The Ising ferromagnet in a field on the stacked checkerboard lattice, from its Lee–Yang zeros

The infinite stacked checkerboard lattice has sites A and B in each cell (r₁,r₂,r₃). The bonds are A–A(1,0,0), A–A(0,0,1), A–B, A–B(1,0,0), A–B(0,−1,0), A–B(1,−1,0), B–B(0,1,0), B–B(0,0,1) and their translates, where a bare letter means cell 0. Relative to all spins up, each bond of unlike spins has weight u = e^(−2βJ) = 5/6, and each down spin z = e^(−2βh) = 1/2. Bound p = lim (ln Z)/N per site.

Bounds are rounded outwards (lower ones down, upper ones up), and the table's gaps come from the printed numbers.

By Lee and Yang all zeros lie at z = e^(iθ), so p is the mean of g(x) = ½ ln(1/4 + (1/2)x) over x = 2 − 2cos θ in [0, 4], and g's derivatives alternate in sign. The cluster expansion p = Σ bₖzᵏ gives cₖ = ⟨cos kθ⟩ = −k bₖ, and then ⟨x⟩ = 2 − 2c₁, ⟨x²⟩ = 6 − 8c₁ + 2c₂, and so on.

A cell has two sites of coordination 8, eight bonds, four triangles and ten four-rings. Expanding the density of down spins on Weitz's tree of self-avoiding walks gives:
b₁ = u⁸, so c₁ ≈ −0.2326
b₂ = 4u¹⁴ − (9/2)u¹⁶, so c₂ ≈ −0.1363
b₃ = 2u¹⁸ + 22u²⁰ − 58u²² + (103/3)u²⁴, so c₃ ≈ −0.09074
b₄ = (1/2)u²⁰ + (67/2)u²⁴ + 96u²⁶ − (1221/2)u²⁸ + 808u³⁰ − (1311/4)u³², so c₄ ≈ −0.05843
b₅ = 10u²⁶ + 13u²⁸ + 370u³⁰ − 153u³² − 5280u³⁴ + 12941u³⁶ − 11444u³⁸ + (17716/5)u⁴⁰, so c₅ ≈ −0.03291
b₆ = 16u³⁰ + 141u³² + 212u³⁴ + 3015u³⁶ − 10966u³⁸ − 31375u⁴⁰ + (492160/3)u⁴² − 249031u⁴⁴ + 165406u⁴⁶ − (82943/2)u⁴⁸, so c₆ ≈ −0.01380

For k = 0, 1, …, the moments mₖ = ⟨xᵏ⟩ begin 1, 2070241/839808, then about 7.58794, 25.5229, 89.7497, 324.030. The means of (4 − x)xᵏ begin 1288991/839808, then about 2.27260, 4.82886, 12.3419, 34.9689. These means, and the rules and series below, use the unrounded cₖ.

A Gauss, Radau or Lobatto rule replaces the spectrum by a few weighted nodes with the same moments up to order K, fixing none, one or both ends of x's range as nodes. The others are the roots of a polynomial that is orthogonal under the weight which vanishes at those ends. The rule integrates a Hermite interpolant of g, whose remainder has one sign, so rules with a node at 0 give lower bounds and the others upper bounds.
K = 1: Lobatto gives 0.3837 g(0) + 0.6163 g(4) ≈ −0.2660 + 0.2499, so p ≥ −0.017.
   Gauss gives g(2.465), so p ≤ 0.197.
K = 2: Radau gives 0.1991 g(0) + 0.8009 g(3.078) ≈ −0.1380 + 0.2329, so p ≥ 0.094.
   Radau gives 0.60923 g(1.4807) + 0.39077 g(4) ≈ −0.0030 + 0.1584, so p ≤ 0.156.
K = 3: Lobatto gives 0.1163 g(0) + 0.57037 g(2.1248) + 0.3133 g(4) ≈ −0.0806 + 0.0775 + 0.1270, so p ≥ 0.123.
   Gauss, from the roots of x² − 4.512x + 3.534, gives 0.4161 g(1.009) + 0.5839 g(3.503) ≈ −0.059 + 0.203, so p ≤ 0.144.
K = 4: Radau, from the roots of x² − 5.1640x + 5.5419, gives 0.0721372 g(0) + 0.43123 g(1.5214) + 0.496636 g(3.6426) ≈ −0.0500 + 0.0023 + 0.1808, so p ≥ 0.1331.
   Radau, from the roots of x² − 3.5467x + 2.1053, gives 0.3043 g(0.7538) + 0.4532 g(2.793) + 0.2425 g(4) ≈ −0.0710 + 0.1130 + 0.0983, so p ≤ 0.1403.

Gaps are relative to the last row's midpoint, p ≈ 0.138.
K | p ≥ | p ≤ | gap/p
5 | 0.1363 | 0.1390 | 2.0%
6 | 0.1374 | 0.1386 | 0.87%
These rules and 6 exact moments took 1 s. Up to K = 1 the lower rules don't beat the trivial p ≥ 0. The cluster expansion begins with about 0.1163 + 0.01704 + 0.003781 + 0.0009130 ≈ 0.1380. Over a range of z, K = 6 gives:
z | p ≥ | p ≤
1/10 | 0.023970 | 0.023971
1/4 | 0.062930 | 0.062942
1/2 | 0.1374 | 0.1386
3/4 | 0.221 | 0.234
9/10 | 0.263 | 0.302

The magnetization is M = ⟨(3/4)/(1/4 + (1/2)x)⟩. That function's derivatives have the opposite signs, so the K = 6 rules swap sides and give 0.663 ≤ M ≤ 0.677. Using only |cₖ| ≤ 1 beyond order 6 would leave a gap of 0.0040 in p, 3.3 times the one in the row K = 6.